Concavity between exact solutions for a sextic potential in two dimensions

(a) A particle in two dimensions has H = −∇² + V with V = 9r⁶/4 + 3r⁴ − 9r² (ħ²/2m = 1). E₀ is its lowest energy. Enclose E₀ using nearby potentials whose lowest states are known in closed form.
(b) A particle in two dimensions has H = −∇² + V with V = 9r⁶/4 + 3r⁴ − 12r² (ħ²/2m = 1). E₀ is its lowest energy with angular momentum ℓ = 1. The rest is as in (a).
(c) A particle in two dimensions has H = −∇² + V with V = 9r⁶/4 + 3r⁴ − 15r² (ħ²/2m = 1). E₀ is its lowest energy with angular momentum ℓ = 2. The rest is as in (a).

Bounds, including those on roots, are rounded outwards (lower ones down, upper ones up). Gaps and percentages come from the rounded numbers as printed.

(a) The ground state has no node, so work among radial states. Here ∇²ψ = ψ″ + ψ′/r, with weight r.

Let λ be the coefficient of r² in V, here −9. The lowest level E(λ) is a minimum of linear functions, so it is concave. With φ = e^(−3r⁴/8 − r²/2),
  Hφ = [(λ + 5)r² + 2]φ
  H(r²φ) = [(λ + 11)r⁴ + 6r² − 4]φ
  H(r⁴φ) = [(λ + 17)r⁶ + 10r⁴ − 16r²]φ
At λ = −6N − 5, H keeps polynomials of degree N in r², times φ. The N + 1 eigenfunctions so found have at most N nodes, so they are the lowest.

N = 0, λ = −5: E = 2.

N = 1, λ = −11: the matrix [[2, −4], [−6, 6]] has the characteristic polynomial E² − 8E − 12, with lowest root 4 − 2√7, between −1.2916 and −1.2915.

N = 2, λ = −17: the matrix [[2, −4, 0], [−12, 6, −16], [0, −6, 10]] has the characteristic polynomial (E + 6)(E² − 24E + 92), with lowest root −6.

The chord from N = 0 to 1 lies under the curve, so E₀ ≥ (1/3)(2) + (2/3)(−1.2916) ≥ −0.1944. The chord from N = 2 to 1, continued, lies over it: E₀ ≤ (4/3)(−1.2915) − (1/3)(−6) ≤ 0.278.

A trial state does better. Take ψ = (1 + 3r²)φ with φ = e^(−2r²), so that ψ′/φ = 2r − 12r³. Averaging over the normalized φ², ⟨rⁿ⁺²⟩/⟨rⁿ⟩ = (n + 2)/8, so ⟨r²⟩ = 1/4, ⟨r⁴⟩ = 1/8, ⟨r⁶⟩ = 3/32, ⟨r⁸⟩ = 3/32 and ⟨r¹⁰⟩ = 15/128. Then
  norm = ⟨9r⁴ + 6r² + 1⟩ = 9/8 + 3/2 + 1 = 29/8
  kinetic = ⟨144r⁶ − 48r⁴ + 4r²⟩ = 27/2 − 6 + 1 = 17/2
  potential = ⟨81r¹⁰/4 + 81r⁸/2 − 243r⁶/4 − 51r⁴ − 9r²⟩ = 1215/512 + 243/64 − 729/128 − 51/8 − 9/4 = −4173/512
and E₀ ≤ (17/2 − 4173/512)/(29/8) = 179/1856 < 0.0965.

So −0.1944 ≤ E₀ ≤ 0.0965, a gap of 7.1% of the zero-point energy (4.07). Numerically (uncertified) E₀ ≈ −0.06293. On the same scale the lower bound misses it by 3.2%, and the upper bounds 0.2780 and 0.0965 by 8.4% and 3.9%.

(b) Writing ψ = re^(iθ)f(r) makes f a radial function in 4 dimensions, with ∇²f = f″ + 3f′/r and weight r³.

Let λ be the coefficient of r² in V, here −12. With φ = e^(−3r⁴/8 − r²/2),
  Hφ = [(λ + 8)r² + 4]φ
  H(r²φ) = [(λ + 14)r⁴ + 8r² − 8]φ
  H(r⁴φ) = [(λ + 20)r⁶ + 12r⁴ − 24r²]φ
At λ = −6N − 8, H keeps polynomials of degree N in r², times φ.

N = 0, λ = −8: E = 4.

N = 1, λ = −14: the matrix [[4, −8], [−6, 8]] has the characteristic polynomial E² − 12E − 16, with lowest root 6 − 2√13, between −1.2112 and −1.2111.

N = 2, λ = −20: the matrix [[4, −8, 0], [−12, 8, −24], [0, −6, 12]] has the characteristic polynomial E³ − 24E² − 64E + 1344, with lowest root between −7.611 and −7.6109.

The chord from N = 0 to 1 lies under the curve, so E₀ ≥ (1/3)(4) + (2/3)(−1.2112) ≥ 0.5258. The chord from N = 2 to 1, continued, lies over it: E₀ ≤ (4/3)(−1.2111) − (1/3)(−7.611) ≤ 0.9222.

A trial state does better. Take f = (1 + 4r²)φ with φ = e^(−2r²), so that f′/φ = 4r − 16r³. Averaging over the normalized φ², ⟨rⁿ⁺²⟩/⟨rⁿ⟩ = (n + 4)/8, so ⟨r²⟩ = 1/2, ⟨r⁴⟩ = 3/8, ⟨r⁶⟩ = 3/8, ⟨r⁸⟩ = 15/32 and ⟨r¹⁰⟩ = 45/64. Then
  norm = ⟨16r⁴ + 8r² + 1⟩ = 6 + 4 + 1 = 11
  kinetic = ⟨256r⁶ − 128r⁴ + 16r²⟩ = 96 − 48 + 8 = 56
  potential = ⟨36r¹⁰ + 66r⁸ − 663r⁶/4 − 93r⁴ − 12r²⟩ = 405/16 + 495/16 − 1989/32 − 279/8 − 6 = −1497/32
and E₀ ≤ (56 − 1497/32)/11 = 295/352 < 0.8381.

So 0.5258 ≤ E₀ ≤ 0.8381, a gap of 4.2% of the height above the bottom of the well (7.41). Numerically (uncertified) E₀ ≈ 0.64782. On the same scale the lower bound misses it by 1.6%, and the upper bounds 0.9222 and 0.8381 by 3.7% and 2.6%.

(c) Writing ψ = r²e^(2iθ)f(r) makes f a radial function in 6 dimensions, with ∇²f = f″ + 5f′/r and weight r⁵.

Let λ be the coefficient of r² in V, here −15. With φ = e^(−3r⁴/8 − r²/2),
  Hφ = [(λ + 11)r² + 6]φ
  H(r²φ) = [(λ + 17)r⁴ + 10r² − 12]φ
  H(r⁴φ) = [(λ + 23)r⁶ + 14r⁴ − 32r²]φ
At λ = −6N − 11, H keeps polynomials of degree N in r², times φ.

N = 0, λ = −11: E = 6.

N = 1, λ = −17: the matrix [[6, −12], [−6, 10]] has the characteristic polynomial E² − 16E − 12, with lowest root 8 − 2√19, between −0.7178 and −0.7177.

N = 2, λ = −23: the matrix [[6, −12, 0], [−12, 10, −32], [0, −6, 14]] has the characteristic polynomial E³ − 30E² − 52E + 2328, with lowest root between −8.4828 and −8.4827.

The chord from N = 0 to 1 lies under the curve, so E₀ ≥ (1/3)(6) + (2/3)(−0.7178) ≥ 1.5214. The chord from N = 2 to 1, continued, lies over it: E₀ ≤ (4/3)(−0.7177) − (1/3)(−8.4828) ≤ 1.8707.

A rough trial state does no better. Take f = φ = r³ e^(−5r²/2), so that f′/φ = 3/r − 5r. Averaging over the normalized φ², ⟨rⁿ⁺²⟩/⟨rⁿ⟩ = (n + 12)/10, so ⟨1/r²⟩ = 1, ⟨r²⟩ = 6/5, ⟨r⁴⟩ = 42/25 and ⟨r⁶⟩ = 336/125. Then
  kinetic = ⟨25r² − 30 + 9/r²⟩ = 30 − 30 + 9 = 9
  potential = ⟨9r⁶/4 + 3r⁴ − 15r²⟩ = 756/125 + 126/25 − 18 = −864/125
and E₀ ≤ 9 − 864/125 = 261/125 = 2.088.

So 1.5214 ≤ E₀ ≤ 1.8707, a gap of 3.0% of the height above the bottom of the well (11.5). Numerically (uncertified) E₀ ≈ 1.63242. On the same scale the lower bound misses it by 0.97%, and the upper bounds 1.8707 and 2.0880 by 2.1% and 4.0%.